Raising a lower bound one operator at a time: 9 electrons in 6 orbitals of the methylperoxyl radical with its C–H6 bond stretched to 2.80 Å

The methylperoxyl radical (CH₃O₂, SMILES CO[O], with its heavy atoms numbered from the left), with its C–H6 bond stretched from 1.09 to 2.80 Å. We keep 9 electrons in 6 atom-centred combinations of ROHF/6-31G orbitals of the doublet, and freeze the other 16. They are 1 = s(O3), 2 = p(O2), 3 = p(O3), 4 = sp(C→H6), 5 = s(H6), 6 = p′(O3).

Let a_p and b_p remove an up and a down electron from orbital p, and E_pq = a_p†a_q + b_p†b_q. Then H = Σ h_pq E_pq + ½ Σ (pq|rs) (E_pq E_rs − δ_qr E_ps) is defined by these rounded integrals, with h_pq = h_qp and (pq|rs) = (qp|rs) = (rs|pq). Any others are set to zero. That can drop small repulsion integrals. With that and the rounding, this H is only a model of the active space. Energies are in millihartree.
h11 = −5076, h22 = −3512, h33 = −4601, h44 = −2391, h55 = −1735, h66 = −4645, h12 = 3, h13 = −26, h14 = 4, h15 = −5, h16 = −13, h23 = 7, h24 = −70, h25 = −2, h26 = −79, h34 = 22, h35 = 5, h45 = −6, h46 = 9, h56 = 8
(11|11) = 846, (11|22) = 328, (11|33) = 767, (11|44) = 210, (11|55) = 142, (11|66) = 779, (22|22) = 811, (22|33) = 355, (22|44) = 322, (22|55) = 157, (22|66) = 360, (33|33) = 809, (33|44) = 225, (33|55) = 146, (33|66) = 739, (44|44) = 601, (44|55) = 227, (44|66) = 220, (55|55) = 597, (55|66) = 145, (66|66) = 835
(13|13) = 146, (16|16) = 149, (24|24) = 3, (26|26) = 2, (36|36) = 41, (45|45) = 5
(11|13) = 3, (11|14) = 2, (11|26) = −13, (11|34) = −5, (11|35) = −4, (11|45) = −2, (11|46) = −2, (11|56) = −2, (22|24) = −7, (22|25) = 4, (22|26) = −5, (22|45) = −12, (22|56) = −2, (33|13) = −3, (33|26) = −8, (33|34) = −5, (33|35) = −4, (33|45) = −3, (33|46) = −2, (33|56) = −2, (44|13) = 16, (44|14) = −3, (44|16) = 3, (44|24) = −3, (44|45) = −16, (55|13) = 9, (55|16) = 7, (55|24) = −3, (55|25) = 6, (55|45) = −12, (66|26) = −9, (66|34) = −5, (66|35) = −4, (66|45) = −3, (66|46) = −3, (66|56) = −2
(12|16) = −6

E₀ is the lowest energy of this finite-basis H for 9 electrons with total spin 1/2. ⟨H⟩ is linear in the moments γ_pq = ⟨E_pq⟩ and Γ(pq|rs) = ⟨E_pq E_rs⟩ − δ_qr γ_ps, the spin-free one- and two-electron reduced density matrices (RDMs). As H is real, we can take the state to be real, with γ_pq = γ_qp and Γ(pq|rs) = Γ(rs|pq) = Γ(qp|sr). Minimizing ⟨H⟩ over all values of the moments that meet a chosen set of necessary conditions is a semidefinite program, and gives a lower bound (the variational 2-RDM method, or bootstrap).

Our operators are the excitations E_pq, the triplet excitations M_pq = √6 b_p†a_q, the singlet pairs S_pq = b_q a_p + b_p a_q, the triplet pairs T_pq = √6 a_q a_p, the hole pairs S† and T†, and c_p = √2 a_p and c†. The square roots only clear fractions. Averaging a state over all directions of its spin leaves γ and Γ unchanged, so we always do so, for trial states too. Then γ and Γ determine the averages of our operators' products. Normal ordering gives
⟨M_pq†M_rs⟩ = 3δ_pr γ_qs − Γ(qp|rs) − 2Γ(qs|rp)
⟨T_pq†T_rs⟩ = Γ(pr|qs) − Γ(ps|qr)
For holes, add 2δ_pq w_rs + 2δ_rs w_pq − δ_ps w_rq − δ_rq w_ps to each Γ(pq|rs), where w = δ − γ.

The N-representability conditions that we impose are:
- Sum rules, two for the number of electrons and one for the total spin: Σ γ_pp = 9, Σ_r Γ(pq|rr) = 8γ_pq and Σ Γ(pq|qp) = −24.
- Box bounds: 0 ≤ γ_pp ≤ 2, 0 ≤ Γ(pp|qq) ≤ 4, and any other γ is within ±1 and Γ within ±2.
- ⟨A†A⟩ ≥ 0 for each single operator A above.
- The square O†O has ⟨O†O⟩ ≥ 0 for every real combination O of the operators in a chosen basis, so that their moment matrix ⟨A†B⟩ is positive semidefinite. It has a block for each type of operator, and the constant 1 counts as type E. Complete blocks give the P (S, T), Q (S†, T†) and G (E, M) conditions.

This H is small enough to diagonalize, so we do that first. To make a trial state, we take the main kets of the exact lowest state, and optimize and round their amplitudes. This trial state, which we don't normalize, gives an upper bound. In its kets, pq creates the singlet pair a_p†b_q† + a_q†b_p†, pp creates a_p†b_p†, and a lone p creates a_p†.
ψ = 100|11 22 33 45 6⟩ − 39|11 33 45 66 2⟩ + 36|11 22 33 55 6⟩ + 29|11 22 33 44 6⟩ − 27|11 22 33 46 5⟩ − 20|11 25 33 44 6⟩ + 14|11 24 33 66 5⟩ − 12|11 33 44 66 2⟩ − 12|11 33 55 66 2⟩ + 11|11 22 33 66 5⟩ + 10|11 26 33 44 5⟩ + 10|11 33 44 66 5⟩ + 9|11 24 33 55 6⟩ + 7|11 22 33 44 5⟩ − 7|11 22 45 66 3⟩ − 3|11 22 33 55 4⟩ − 3|11 22 55 66 3⟩ − 3|11 24 55 66 3⟩ + 2|11 22 33 66 4⟩ − 2|11 22 34 55 6⟩ − 2|11 22 44 66 3⟩ + 2|11 25 44 66 3⟩ − 2|11 26 33 55 4⟩ − 2|11 33 55 66 4⟩ − |11 23 55 66 4⟩ + |11 33 44 55 6⟩
Its energy is U ≈ −20716.952, and its correlation energy, counted from the determinant of its most occupied natural orbitals, is 113. The orbitals hold 2.00, 1.81, 2.00, 1.03, 1.02 and 1.14 electrons. By the gap we mean U minus the lower bound, and by a gain or loss a rise or fall of the lower bound. We also solve with complete blocks beforehand, and use that bound and E₀ to judge our progress and decide when to stop.

We start from 79 operators, and add 2 by a quick search that, after each solve, takes the candidate with the highest estimated gain per operator. That gives this basis:
Complete blocks: E, S, S†
Block T†: T24†, T46†
The bound is then −20722.23.

At each step we look for single operators or small groups that would rule out the current minimizer, and shortlist them, mainly by cheap estimates that use ψ. We try each candidate by solving again, and keep the one that raises the bound most per operator. Those that we show or work through are picked afterwards: the winner, and a sample that favours large gains and violations. Choices are made before rounding, and ties or very near ties are broken arbitrarily. Gains, losses and computed bounds follow from the rounded gaps, so a very small gain or loss shows as zero. Moments, matrix entries, weights and other diagnostics are each rounded from unrounded values, so they can disagree in the last digits, or show as zero when small. Numbers are computed in floating point unless they are called proved. Proved bounds are rounded outwards, and the windows between them come from the printed numbers, as do percentages. By the minimizer we mean the optimal moments, taken near their analytic centre if they aren't unique.

The dual solution is a certificate: it writes ⟨H⟩ as the bound plus nonnegative terms, such as weighted squares. A term's slack is its value in ψ, so the slacks add up to the gap and show where the bound, or ψ, falls short. In a tight certificate, an operator's square can therefore have a large weight only if the operator nearly annihilates ψ. A certificate's split into squares isn't unique, so squares that we quote in different places can come from different splits. If a square averages to −v at the minimizer, forcing it up to zero should raise the bound by about kv²/2, where k is its stiffness. A new operator often gains more than that, since it allows other squares too. One extra solve gives the stiffness of every square: 1/k = gᵀ(∇²Φ)⁻¹g, where g is the gradient of that average with respect to the independent moments, and Φ = −μ Σ log det is the interior-point solver's barrier, summed over the blocks and scalar inequalities, at the central path's point with μ = gap/200.

Step 1. The gap is 5.28. We try 20 candidates, and show 8.
Slack in each block or other part of the certificate, leaving out any that rounds to zero: single operators 1.4, E 3.0, S 0.2, S† 0.6, T† 0.1.
Terms with most slack, taking at most one from each block: the square of E55 + 0.85 E44 + 0.31 E22 − 1.83 + … with weight 217 has 1.2; the square of T26† with weight 21 has 0.9.
(a) The minimizer has Γ(35|54) = 0.16 (0.01 in ψ; coefficient 0 in ⟨H⟩). For A = M35, B = M45 and C = M55,
⟨A†A⟩ = 3γ55 − 2Γ(33|55) − Γ(35|53) = 0.01
⟨A†B⟩ = −2Γ(34|55) − Γ(35|54) = −0.11, ⟨B†B⟩ = 3γ55 − 2Γ(44|55) − Γ(45|54) = 0.28
⟨A†C⟩ = −3Γ(35|55) = −0.15, ⟨B†C⟩ = −3Γ(45|55) = −0.90, ⟨C†C⟩ = 3γ55 − 3Γ(55|55) = 2.76
So O = A + B + 0.4C has ⟨O†O⟩ = −0.33, against 0.11 in ψ.
Adding M35, M45 and M55 would give the enlarged matrix the lowest eigenvalue −0.15, whose eigenvector's square has stiffness 37, which suggests a gain of 0.42. They gain 0.44.
(b) The minimizer has Γ(26|62) = −0.89 (−0.95 in ψ; coefficient 2 in ⟨H⟩, counting every term with this moment) and γ66 = 1.157 (1.143 in ψ). For A = T26† and B = T46†,
⟨A†A⟩ = 6 − 3γ22 − 3γ66 + Γ(22|66) − Γ(26|62) = 0
⟨A†B⟩ = −3γ24 + Γ(24|66) − Γ(26|64) = −0.23, ⟨B†B⟩ = 6 − 3γ44 − 3γ66 + Γ(44|66) − Γ(46|64) = 1.03
So O = A + 0.2B has ⟨O†O⟩ = −0.051, against 0.0004 in ψ.
Adding T26† would give eigenvalue −0.049 and stiffness 690, so we expect 0.83. It gains 1.62.
Gains from other candidates: M34, M44 and M55 → 0.28; T23† → 0.02; T25† → 0.20; T35† → 0.03; T35† and T45† → 0.62; T45† → 0.23.
We keep T26†, which puts a triplet pair into p(O2) and p′(O3). The new certificate has T26† in the square of T26† + 0.18 T46† + 0.03 T24†, with weight 75, and its cross terms with T26† supply −79 of the coefficient −140 of γ24 in ⟨H⟩.

Step 2. The gap is 3.66. We try 19 candidates, and show 7.
Terms with most slack: the square of E55 + 0.56 E44 + 0.35 E22 − 1.49 + … with weight 241 has 0.8; the square of T45† with weight 4.8 has 0.43.
(a) The minimizer has Γ(35|54) = 0.14 (0.01 in ψ; coefficient 0 in ⟨H⟩) and Γ(45|54) = 0.82 (0.75 in ψ; coefficient 5 in ⟨H⟩). For A = M34, B = M44 and C = M55,
⟨A†A⟩ = 3γ44 − 2Γ(33|44) − Γ(34|43) = 0.02
⟨A†B⟩ = −3Γ(34|44) = 0.03, ⟨B†B⟩ = 3γ44 − 3Γ(44|44) = 2.66
⟨A†C⟩ = −Γ(34|55) − 2Γ(35|54) = −0.25, ⟨B†C⟩ = −Γ(44|55) − 2Γ(45|54) = −2.64, ⟨C†C⟩ = 3γ55 − 3Γ(55|55) = 2.76
So O = A + 0.6B + 0.6C has ⟨O†O⟩ = −0.19, against 0.16 in ψ.
Adding M34, M44 and M55 would give eigenvalue −0.12 and stiffness 29, so we expect 0.21. They gain 0.24.
(b) The minimizer has Γ(24|45) = 0.28 (0.18 in ψ; coefficient 0 in ⟨H⟩) and Γ(45|54) = 0.82 (0.75 in ψ; coefficient 5 in ⟨H⟩). For A = T45† and B = T24†,
⟨A†A⟩ = 6 − 3γ44 − 3γ55 + Γ(44|55) − Γ(45|54) = 0
⟨A†B⟩ = 3γ25 + Γ(24|45) − Γ(25|44) = 0.13, ⟨B†B⟩ = 6 − 3γ22 − 3γ44 + Γ(22|44) − Γ(24|42) = 0.14
So O = A − 0.6B has ⟨O†O⟩ = −0.11, against 0.11 in ψ.
Adding T45† would give eigenvalue −0.082 and stiffness 99, so we expect 0.33. It gains 0.38.
(c) The minimizer has Γ(35|54) = 0.14 (0.01 in ψ; coefficient 0 in ⟨H⟩). For A = M35, B = M45 and C = M55,
⟨A†A⟩ = 3γ55 − 2Γ(33|55) − Γ(35|53) = 0.01
⟨A†B⟩ = −2Γ(34|55) − Γ(35|54) = −0.09, ⟨B†B⟩ = 3γ55 − 2Γ(44|55) − Γ(45|54) = 0.26
⟨A†C⟩ = −3Γ(35|55) = −0.13, ⟨B†C⟩ = −3Γ(45|55) = −0.88, ⟨C†C⟩ = 3γ55 − 3Γ(55|55) = 2.76
So O = A + B + 0.3C has ⟨O†O⟩ = −0.27, against 0.089 in ψ.
Adding M35, M45 and M55 would give eigenvalue −0.13 and stiffness 41, so we expect 0.35. They gain 0.41.
Gains from other candidates: M35, M44 and M45 → 0.21; T23† → 0.03; T35† → 0.02; T35† and T45† → 0.70.
We keep T45†, which puts a triplet pair into sp(C→H6) and s(H6).

Step 3. The gap is 3.28. We try 17 candidates, and show 7.
Slack by part: single operators 0.02, E 1.75, S 0.37, S† 0.52, T† 0.62.
(a) The minimizer has Γ(35|54) = 0.14 (0.01 in ψ; coefficient 0 in ⟨H⟩). For A = M35, B = M45 and C = M55,
⟨A†A⟩ = 3γ55 − 2Γ(33|55) − Γ(35|53) = 0.01
⟨A†B⟩ = −2Γ(34|55) − Γ(35|54) = −0.09, ⟨B†B⟩ = 3γ55 − 2Γ(44|55) − Γ(45|54) = 0.30
⟨A†C⟩ = −3Γ(35|55) = −0.13, ⟨B†C⟩ = −3Γ(45|55) = −0.87, ⟨C†C⟩ = 3γ55 − 3Γ(55|55) = 2.76
So O = A + 0.9B + 0.3C has ⟨O†O⟩ = −0.21, against 0.070 in ψ.
Adding M35, M45 and M55 would give eigenvalue −0.11 and stiffness 39, so we expect 0.24. They gain 0.26.
(b) The minimizer has Γ(35|54) = 0.14 (0.01 in ψ; coefficient 0 in ⟨H⟩). For A = T35† and B = T45†,
⟨A†A⟩ = 6 − 3γ33 − 3γ55 + Γ(33|55) − Γ(35|53) = 0.00
⟨A†B⟩ = −3γ34 + Γ(34|55) − Γ(35|54) = −0.12, ⟨B†B⟩ = 6 − 3γ44 − 3γ55 + Γ(44|55) − Γ(45|54) = 0.03
So O = A + 0.9B has ⟨O†O⟩ = −0.19, against 0.060 in ψ.
Adding T35† would give eigenvalue −0.11 and stiffness 47, so we expect 0.28. It gains 0.32.
(c) The minimizer has γ35 = 0.06 (0.02 in ψ; coefficient 10 in ⟨H⟩). For A = T34† and B = T45†,
⟨A†A⟩ = 6 − 3γ33 − 3γ44 + Γ(33|44) − Γ(34|43) = 0.013
⟨A†B⟩ = 3γ35 + Γ(34|45) − Γ(35|44) = 0.034, ⟨B†B⟩ = 6 − 3γ44 − 3γ55 + Γ(44|55) − Γ(45|54) = 0.031
So O = A − 0.8B has ⟨O†O⟩ = −0.022, against 0.051 in ψ.
Adding T34† would give eigenvalue −0.016 and stiffness 62, so we expect 0.01. It gains 0.02.
Gains from other candidates: M24, M34 and M55 → 0.16; T15† → 0.01; T23† → 0.05; T56† → 0.28.
We keep T35†, which puts a triplet pair into p(O3) and s(H6). Since T35† puts an electron into the nearly full p(O3), it nearly annihilates ψ, and its square averages to only 0.0048 there. The new certificate has T35† in the square of T26† − 0.79 T45† + 0.44 T24† − 0.41 T35† + …, with weight 8.6.

Step 4. The gap is 2.959. We try 16 candidates, and show 8.
The minimizer has Γ(22|46) = −0.201 (−0.167 in ψ; coefficient 0 in ⟨H⟩) and Γ(24|62) = 0.188 (0.161 in ψ; coefficient 0 in ⟨H⟩). For A = T24†, B = T26†, C = T46† and D = T25†,
⟨A†A⟩ = 6 − 3γ22 − 3γ44 + Γ(22|44) − Γ(24|42) = 0.1336
⟨A†B⟩ = −3γ46 + Γ(22|46) − Γ(24|62) = −0.0663, ⟨B†B⟩ = 6 − 3γ22 − 3γ66 + Γ(22|66) − Γ(26|62) = 0.033
⟨A†C⟩ = 3γ26 + Γ(24|46) − Γ(26|44) = 0.354, ⟨B†C⟩ = −3γ24 + Γ(24|66) − Γ(26|64) = −0.176, ⟨C†C⟩ = 6 − 3γ44 − 3γ66 + Γ(44|66) − Γ(46|64) = 0.940
⟨A†D⟩ = −3γ45 + Γ(22|45) − Γ(24|52) = −0.083, ⟨B†D⟩ = −3γ56 + Γ(22|56) − Γ(25|62) = 0.074, ⟨C†D⟩ = Γ(24|56) − Γ(26|54) = −0.296, ⟨D†D⟩ = 6 − 3γ22 − 3γ55 + Γ(22|55) − Γ(25|52) = 0.27
So O = A + 0.8B − 0.3C − 0.2D has ⟨O†O⟩ = −0.010, against 0.0044 in ψ.
Adding T25† would give eigenvalue −0.0094 and stiffness 970, so we expect 0.043. It gains 0.259.
Other candidates:
add | lowest eigenvector of the enlarged matrix | eigenvalue −v | eigenvector's square in ψ | k | kv²/2 | gain
M25, M55, M65 | 0.9 M25 + 0.4 M65 − 0.08 M55 | −0.018 | 0.0066 | 180 | 0.029 | 0.045
M34, M35 | 0.8 M34 − 0.6 M35 | −0.013 | 0.0027 | 90 | 0.008 | 0.017
T16† | 0.7 T16† + 0.4 T24† + 0.4 T45† + 0.3 T26† + … | −0.0014 | 0.014 | 680 | 0.001 | 0.022
T25†, T56† | 0.7 T25† − 0.6 T45† − 0.3 T56† + 0.2 T24† + … | −0.057 | 0.042 | 41 | 0.067 | 0.321
T34† | 0.8 T34† + 0.5 T35† + 0.2 T26† + 0.2 T45† + … | −0.010 | 0.0051 | 120 | 0.006 | 0.026
T36† | 0.8 T36† + 0.4 T35† + 0.2 T24† − 0.2 T26† + … | −0.0028 | 0.0020 | 580 | 0.002 | 0.033
T56† | 0.7 T24† − 0.6 T45† + 0.4 T26† − 0.1 T56† + … | −0.014 | 0.023 | 650 | 0.064 | 0.289
We keep T56†, which puts a triplet pair into s(H6) and p′(O3).

Step 5. The gap is 2.670. We try 14 candidates, and show 8.
(a) The minimizer has γ46 = −0.113 (−0.084 in ψ; coefficient 18 in ⟨H⟩) and γ45 = 0.503 (0.492 in ψ; coefficient −12 in ⟨H⟩). For A = M34, B = M35 and C = M36,
⟨A†A⟩ = 3γ44 − 2Γ(33|44) − Γ(34|43) = 0.006
⟨A†B⟩ = 3γ45 − 2Γ(33|45) − Γ(34|53) = 0.021, ⟨B†B⟩ = 3γ55 − 2Γ(33|55) − Γ(35|53) = 0.018
⟨A†C⟩ = 3γ46 − 2Γ(33|46) − Γ(34|63) = −0.010, ⟨B†C⟩ = 3γ56 − 2Γ(33|56) − Γ(35|63) = 0.004, ⟨C†C⟩ = 3γ66 − 2Γ(33|66) − Γ(36|63) = 0.03
So O = A − 0.7B + 0.3C has ⟨O†O⟩ = −0.020, against 0.0051 in ψ.
Adding M34, M35 and M36 would give eigenvalue −0.012 and stiffness 100, so we expect 0.007. They gain 0.016.
(b) The minimizer has Γ(22|33) = 3.588 (3.622 in ψ) and Γ(23|32) = −1.793 (−1.811 in ψ; coefficient 0 in ⟨H⟩). For A = T23†, B = T45† and C = T56†,
⟨A†A⟩ = 6 − 3γ22 − 3γ33 + Γ(22|33) − Γ(23|32) = 0
⟨A†B⟩ = Γ(24|35) − Γ(25|34) = −0.008, ⟨B†B⟩ = 6 − 3γ44 − 3γ55 + Γ(44|55) − Γ(45|54) = 0.042
⟨A†C⟩ = Γ(25|36) − Γ(26|35) = −0.10, ⟨B†C⟩ = 3γ46 + Γ(45|56) − Γ(46|55) = −0.20, ⟨C†C⟩ = 6 − 3γ55 − 3γ66 + Γ(55|66) − Γ(56|65) = 1.59
So O = A + 0.6B + 0.1C has ⟨O†O⟩ = −0.023, against 0.023 in ψ.
Adding T23† would give eigenvalue −0.024 and stiffness 51, so we expect 0.015. It gains 0.157.
Gains from other candidates: M32, M34 and M35 → 0.020; M34 and M35 → 0.012; T14† → 0.012; T16† → 0.040; T25† → 0.032; T36† → 0.056.
We keep T23†, which puts a triplet pair into p(O2) and p(O3). Since T23† puts an electron into the nearly full p(O3), it nearly annihilates ψ, and its square averages to only 0.0011 there. The new certificate has T23† in the square of T23† + 0.04 T26† + 0.03 T56† + 0.03 T35† + …, with weight 49.

Step 6. The gap is 2.513. We try 14 candidates.
Terms with most slack: the square of E55 + 0.69 E44 + 0.49 E22 − 2.24 + … with weight 196 has 0.5; the square of T45† − 0.72 T24† + 0.63 T26† + 0.42 T35† + … with weight 5.5 has 0.5; the square of S36† − 0.58 S66† − 0.57 S55† − 0.46 S56† + … with weight 8.1 has 0.29.
As a check, we then solve for each operator not yet in block T†, with these gains: T12† → 0.020; T13† → 0.000; T14† → 0.009; T15† → 0.010; T16† → 0.043; T25† → 0.035; T34† → 0.108; T36† → 0.143.
The best of these is also the best of our candidates. We keep T36†, which puts a triplet pair into p(O3) and p′(O3). The new certificate has T36† in the square of T36† − 0.41 T23† − 0.015 T35† + …, with weight 88, and its cross terms with T36† supply 7.9 of the coefficient 16 of γ56 in ⟨H⟩.

Step 7. The gap is 2.370. We try 18 candidates, and show 10.
(a) The minimizer has Γ(11|15) = 0.013 (0.000 in ψ; coefficient 0 in ⟨H⟩). For A = M11 and B = M51,
⟨A†A⟩ = 3γ11 − 3Γ(11|11) = 0.00032
⟨A†B⟩ = −3Γ(11|15) = −0.039, ⟨B†B⟩ = 3γ11 − 2Γ(11|55) − Γ(15|51) = 2.93
So O = A + 0.01B has ⟨O†O⟩ = −0.00017, against 0.00029 in ψ.
Adding M11 and M51 would give eigenvalue −0.00021 and stiffness 47000, so we expect 0.001. They gain 0.006.
(b) The minimizer has Γ(25|54) = −0.40 (−0.36 in ψ; coefficient 0 in ⟨H⟩) and γ46 = −0.110 (−0.084 in ψ; coefficient 18 in ⟨H⟩). For A = T25†, B = T45† and C = T56†,
⟨A†A⟩ = 6 − 3γ22 − 3γ55 + Γ(22|55) − Γ(25|52) = 0.277
⟨A†B⟩ = −3γ24 + Γ(24|55) − Γ(25|54) = −0.065, ⟨B†B⟩ = 6 − 3γ44 − 3γ55 + Γ(44|55) − Γ(45|54) = 0.040
⟨A†C⟩ = 3γ26 + Γ(25|56) − Γ(26|55) = 0.675, ⟨B†C⟩ = 3γ46 + Γ(45|56) − Γ(46|55) = −0.198, ⟨C†C⟩ = 6 − 3γ55 − 3γ66 + Γ(55|66) − Γ(56|65) = 1.60
So O = A − 0.6B − 0.5C has ⟨O†O⟩ = −0.024, against 0.046 in ψ.
Adding T25† would give eigenvalue −0.025 and stiffness 52, so we expect 0.016. It gains 0.042.
(c) For A = T16† and B = T35†,
⟨A†A⟩ = 6 − 3γ11 − 3γ66 + Γ(11|66) − Γ(16|61) = 0
⟨A†B⟩ = Γ(13|65) − Γ(15|63) = −0.00146, ⟨B†B⟩ = 6 − 3γ33 − 3γ55 + Γ(33|55) − Γ(35|53) = 0.0084
So O = A + 0.2B has ⟨O†O⟩ = −0.00025, against 0.00019 in ψ.
Adding T16† would give eigenvalue −0.00034 and stiffness 1200, so we expect less than 0.001. It gains 0.051.
Gains from other candidates: M14 and M15 → 0.001; M14 and M54 → 0.001; M15 and M35 → 0.000; M15 and M55 → 0.001; M25, M55 and M65 → 0.001; T14† → 0.009; T15† → 0.012.
We keep T16†, which puts a triplet pair into s(O3) and p′(O3). The new certificate has T16† in the square of T16† + 0.004 T36† + …, with weight 398, and its cross terms with T16† supply −9.2 of the coefficient −52 of γ13 in ⟨H⟩.

Step 8. The gap is 2.319. We try 13 candidates, and show 7.
Slack by part: E 1.09, S 0.15, S† 0.49, T† 0.59.
(a) The minimizer has γ45 = 0.504 (0.492 in ψ; coefficient −12 in ⟨H⟩). For A = M34 and B = M35,
⟨A†A⟩ = 3γ44 − 2Γ(33|44) − Γ(34|43) = 0.0064
⟨A†B⟩ = 3γ45 − 2Γ(33|45) − Γ(34|53) = 0.0102, ⟨B†B⟩ = 3γ55 − 2Γ(33|55) − Γ(35|53) = 0.0121
So O = A − 0.8B has ⟨O†O⟩ = −0.0022, against 0.0044 in ψ.
Adding M34 and M35 would give eigenvalue −0.0014 and stiffness 170, so we expect less than 0.001. They gain 0.001.
(b) The minimizer has Γ(25|54) = −0.40 (−0.36 in ψ; coefficient 0 in ⟨H⟩) and γ46 = −0.110 (−0.084 in ψ; coefficient 18 in ⟨H⟩). For A = T25†, B = T45† and C = T56†,
⟨A†A⟩ = 6 − 3γ22 − 3γ55 + Γ(22|55) − Γ(25|52) = 0.277
⟨A†B⟩ = −3γ24 + Γ(24|55) − Γ(25|54) = −0.066, ⟨B†B⟩ = 6 − 3γ44 − 3γ55 + Γ(44|55) − Γ(45|54) = 0.040
⟨A†C⟩ = 3γ26 + Γ(25|56) − Γ(26|55) = 0.675, ⟨B†C⟩ = 3γ46 + Γ(45|56) − Γ(46|55) = −0.198, ⟨C†C⟩ = 6 − 3γ55 − 3γ66 + Γ(55|66) − Γ(56|65) = 1.60
So O = A − 0.6B − 0.5C has ⟨O†O⟩ = −0.023, against 0.046 in ψ.
Adding T25† would give eigenvalue −0.024 and stiffness 52, so we expect 0.015. It gains 0.041.
(c) The minimizer has Γ(45|64) = −0.12 (−0.01 in ψ; coefficient 0 in ⟨H⟩) and Γ(15|54) = 0.019 (0.000 in ψ; coefficient 0 in ⟨H⟩). For A = T15†, B = T45† and C = T46†,
⟨A†A⟩ = 6 − 3γ11 − 3γ55 + Γ(11|55) − Γ(15|51) = 0
⟨A†B⟩ = −3γ14 + Γ(14|55) − Γ(15|54) = −0.0094, ⟨B†B⟩ = 6 − 3γ44 − 3γ55 + Γ(44|55) − Γ(45|54) = 0.040
⟨A†C⟩ = Γ(14|56) − Γ(16|54) = −0.006, ⟨B†C⟩ = −3γ56 + Γ(44|56) − Γ(45|64) = 0.182, ⟨C†C⟩ = 6 − 3γ44 − 3γ66 + Γ(44|66) − Γ(46|64) = 0.90
So O = A + 0.8B − 0.2C has ⟨O†O⟩ = −0.0093, against 0.072 in ψ.
Adding T15† would give eigenvalue −0.0078 and stiffness 130, so we expect 0.004. It gains 0.005.
Gains from other candidates: M25, M55 and M65 → 0.001; T13† → 0.001; T14† → 0.004; T34† → 0.016.
We keep T25†, which puts a triplet pair into p(O2) and s(H6).

With 8 operators added, the bound is −20719.230 and the gap is 2.278. We stop here, because little is left to gain in this way.

To judge what completing one block would gain, we can add up kv²/2 over the negative eigenvectors that it would have at the last minimizer:
block | lowest eigenvalue | Σ kv²/2 | gain
M | −0.048 | 0.23 | 0.426
T | 0.0021 | 0 | 0.000
T† | −0.0084 | 0.006 | 0.041
Completing every block, which gives all of P, Q and G, would leave a gap of 1.832. Adding the T1 and T2 conditions as well, ⟨O†O + OO†⟩ ≥ 0 for every cubic O, would leave 0.270.

To see which of the first 7 choices still matter, we take each out of the final basis in turn:
operators | gain when added | loss if removed now
T26† | 1.62 | 1.01
T45† | 0.38 | 0.503
T35† | 0.32 | 0.180
T56† | 0.289 | 0.083
T23† | 0.157 | 0.265
T36† | 0.143 | 0.157
T16† | 0.051 | 0.050

Call an orbital full if it holds over 1.5 electrons in ψ, empty if under 0.5, and otherwise half-full. This is what the bound loses when a whole class of operators is taken out of the basis, leaving aside the constant and any linear operators:
block | takes electrons from | puts them into | operators | loss
E | full | full | 9 | 2.53
E | half-full | full | 9 | 4.24
E | full | half-full | 9 | 4.28
E | half-full | half-full | 9 | 48.1
S | full, full | – | 6 | 0.050
S | full, half-full | – | 9 | 0.295
S | half-full, half-full | – | 6 | 0.451
S† | – | full, full | 6 | 25.47
S† | – | full, half-full | 9 | 1.84
S† | – | half-full, half-full | 6 | 15.69
T† | – | full, half-full | 6 | 5.54
T† | – | full, full | 1 | 0.265
T† | – | half-full, half-full | 3 | 3.80

The sum-of-squares certificate for the conditions that we chose, rounded to rational numbers and verified in exact arithmetic, proves E₀ ≥ −20719.231. These are some of its main squares:
weight | operator | slack
160 | E55 − 0.46 E66 − 0.44 E33 + 0.35 + … | 0.39
132 | E44 − 0.55 E66 − 0.4 E33 + 0.29 E24 + … | 0.22
79 | T24† − 0.39 T46† − 0.07 T45† − 0.04 T23† + … | 0.06
50 | E24 − 0.47 E22 + 0.43 E33 + 0.42 E64 + … | 0.24
28 | E26 + 0.59 E66 − 0.41 E22 − 0.34 E36 + … | 0.20
10 | S44 + 0.53 S55 − 0.42 S45 − 0.4 S24 + … | 0.09
To see why E55 and E33 go together, note that E55|11 22 33 45 6⟩ = 0.5 E33|11 22 33 45 6⟩. So this ket of ψ is annihilated by E55 − 0.5 E33. Its square averages to 0.077 in ψ, against 1.1 for E55 alone.
Note that E44|11 22 33 45 6⟩ = 0.5 E33|11 22 33 45 6⟩. So this ket of ψ is annihilated by E44 − 0.5 E33. Its square averages to 0.12 in ψ, against 1.2 for E44 alone.
The operator T24† − 0.4 T46† puts an electron into the combination of orbitals φ2 + 0.4φ6 (where φ_p is orbital p), which already holds 1.96 electrons. So its square averages to only 0.0011 in ψ, against 0.14 for T24† alone.

With the trial state, we have proved −20719.231 ≤ E₀ ≤ −20716.952, a window of 2.279, or 2.0% of ψ's correlation energy. Our earlier diagonalization gave E₀ ≈ −20717.207, so the lower bound is off by 2.024 and the upper by 0.255.